Error bounds on the dipole moment μ_z of H₃SiLi

H₃SiLi has Si–Li in that order along the threefold axis z, and one H in the yz plane. It has Si–H = 1.51 Å, Si–Li = 2.47 Å and ∠HSiLi = 116°. Ĥ is the Coulomb Hamiltonian of 8 electrons (12 more are frozen) in 8 orbitals: 5a₁² 2e⁴ 6a₁² of Hartree–Fock (RHF) in cc-pVDZ, and the span of their 4 most occupied MP2 natural virtuals. Its rounded integrals define a finite-basis problem, not the continuum one. Energies are in mEh, with totals counted from E(RHF) = −298.099 Eh. The Fock levels are 5a₁ −643 (52% on Si), 2e −408 (60% on H), 6a₁ −280 (66% on Si), 3e 321 (55% on Si), 7a₁ 345 and 8a₁ 498 (52% on Si). Percentages are uncertified weights of orbitals on sets of like atoms and, below, of vectors in excitations i → a of the RHF determinant (only the largest are listed).

ψ is the lowest of 924 ¹A′ states (in Cs), and A is the dipole moment μ_z, Σqz over all charges q, about the centre of nuclear charge (in D). Operators are projected on these states. Enclose ⟨A⟩ in ψ from the means E, a and standard deviations σ, Δ of Ĥ, A in trial states φ: the normalized Møller–Plesset wavefunctions through a given order. A sharp floor under the second level may be used. Bounds are rounded outwards. Widths are taken from the printed bounds; other table entries, intermediate steps and diagnostics use unrounded values.

As an exception, ratios quoted in the text come from the printed numbers. Bounds on sin θ and the margin after ± are rounded up, and the worst-case cos θ down.

The one-electron matrix of A has the rounded eigenvalues −6.92, −1.64, −1.07 (×2), 3.86, 4.44 (×2), 5.2, and the frozen electrons add −8.11. Filling the unrounded ones from either end with 4 pairs gives A₋ = −29.6 ≤ A ≤ A₊ = 27.8. Shell by shell, RHF gives −8.105 (frozen electrons) + 2×2.852 (5a₁) + 4×3.512 (2e) − 2×2.085 (6a₁) ≈ 7.5. The determinant's Δ² = 2×2.95² (6a₁ → 7a₁) + 4×2.07² (2e → 3e) + 2×0.751² (6a₁ → 8a₁) + … ≈ 6.01², and its σ² = 216² is 18% 2e² → 3e², 11% 6a₁² → 3e² and 10% 2e² → 8a₁². The second ¹A′ level (88% 6a₁ → 3e), rounded down, is β = 323. A verified Cholesky factorization of Ĥ − β plus a rank-one term proves that only ψ lies below it (this step needs the whole matrix, and is not timed below).

Write ψ = φ cos θ + χ sin θ, with χ ⊥ φ. Any admixture of levels above β adds to the spread of φ's energy, so (Temple, Eckart) tan θ ≤ σ/(β − E), which for order 1 is 71.75/(323 + 38.1): at worst, sin θ = 0.1949 and cos θ = 0.9808. If B ⪰ 0 has mean b in φ, Cauchy–Schwarz gives ⟨B⟩ ≥ ⟨ψ|B|φ⟩²/b ≥ (b cos θ − Δ sin θ)²/b for a positive bracket (Weinhold). Here a = 7.44 and Δ = 5.781. For B = A + 29.6 the bracket is 37.04×0.9808 − 5.781×0.1949 = 35.20, so ⟨A⟩ ≥ −29.6 + 35.20²/37.04 ≈ 3.8. For B = 27.8 − A the bracket is 20.36×0.9808 − 5.781×0.1949 = 18.84, so ⟨A⟩ ≤ 27.8 − 18.84²/20.36 ≈ 10.4. Without Δ, the bound a ± (A₊ − A₋) sin θ = 7.44 ± 11.2 is 3.4 times as wide.

The same steps for each trial state, with the milliseconds taken to find it, give:
φ | dimension | ms | E | σ | a | Δ | sin θ ≤ | lower | upper
RHF | 1 | <0.1 | 0.0 | 216 | 7.47 | 6.01 | 0.557 | −9.3 | 18.8
order 1 | 87 | 0.4 | −38.1 | 71.7 | 7.44 | 5.78 | 0.195 | 3.8 | 10.4
order 2 | 625 | 0.7 | −42.4 | 30.0 | 7.36 | 5.74 | 0.0818 | 6.1 | 8.5
order 3 | 913 | 1 | −43.1 | 13.6 | 7.30 | 5.72 | 0.0372 | 6.82 | 7.76
order 4 | 924 | 1 | −43.2 | 6.33 | 7.27 | 5.71 | 0.0173 | 7.06 | 7.48
order 6 | 924 | 2 | −43.2 | 1.38 | 7.253 | 5.71 | 0.00377 | 7.209 | 7.296
order 8 | 924 | 2 | −43.2 | 0.299 | 7.248 | 5.71 | 0.000818 | 7.238 | 7.258

The RHF value, 7.4743, is first excluded by order 6, and order 8 proves that correlation in this space lowers ⟨A⟩ by 0.216 to 0.237 D. ⟨A⟩ is positive, as order 1 is the first to prove. The width at order 8 is 8.8% of 0.227, the distance from RHF's 7.474 to the uncertified true 7.247.

Diagonalization (uncertified) gives E₀ = −43.22 and ⟨A⟩ = 7.2469, and locates the slack. For some of the trial states, the table compares the bound on sin θ that an exact E₀ would allow with the true value, and then shows what the error χ is made of and how much it changes ⟨A⟩:
φ | E − E₀ | Eckart's √((E − E₀)/(β − E₀)) | true sin θ | χ | unsigned cosine of χ and (A − a)φ | linear term, sin 2θ ⟨χ, Aφ⟩ | ⟨A⟩ − a
order 1 | 5.1 | 0.12 | 0.075 | 74% doubles | 0.21 | −0.19 | −0.20
order 2 | 0.85 | 0.049 | 0.031 | 55% doubles | 0.30 | −0.11 | −0.11
order 3 | 0.17 | 0.022 | 0.014 | 44% doubles | 0.36 | −0.056 | −0.057
order 4 | 0.034 | 0.0097 | 0.0061 | 39% doubles | 0.39 | −0.027 | −0.027
order 6 | 0.0015 | 0.0021 | 0.0013 | 36% doubles | 0.39 | −0.0056 | −0.0056

At order 2, the bound on sin θ is 2.6 times the truth: it allows for an error only 366 above E₀, while the root-mean-square excitation is 968.

With order 8's sin θ ≤ 0.000818, other observables are bounded too:
observable | range | RHF | a | Δ | lower | upper
number of promoted electrons, the total occupation of the orbitals that RHF leaves empty | [0, 8] | 0 | 0.0842 | 0.407 | 0.0835 | 0.0849
electric field gradient at Li, Σq(3z² − r²)/r⁵ over all other charges q, about that nucleus (in a.u.) | [−0.077, 0.048] | −0.0286 | −0.028066 | 0.0157 | −0.028093 | −0.028040

Varying Si–Li, with new orbitals, order 8 gives:
Si–Li | β − E | σ | sin θ ≤ | range | a | Δ | lower | upper
2.10 Å | 362 | 0.280 | 0.000774 | [−23, 25.9] | 6.590 | 4.25 | 6.583 | 6.597
2.47 Å | 366 | 0.299 | 0.000818 | [−29.6, 27.8] | 7.248 | 5.71 | 7.238 | 7.258
2.90 Å | 345 | 0.440 | 0.00128 | [−29.6, 30] | 8.076 | 6.34 | 8.060 | 8.093
3.30 Å | 285 | 0.629 | 0.00221 | [−29.9, 31.9] | 8.823 | 6.79 | 8.793 | 8.854
4.00 Å | 203 | 1.11 | 0.00544 | [−31.9, 35.3] | 9.66 | 7.62 | 9.57 | 9.75

So ⟨A⟩ rises at each step from 2.10 Å to 4.00 Å.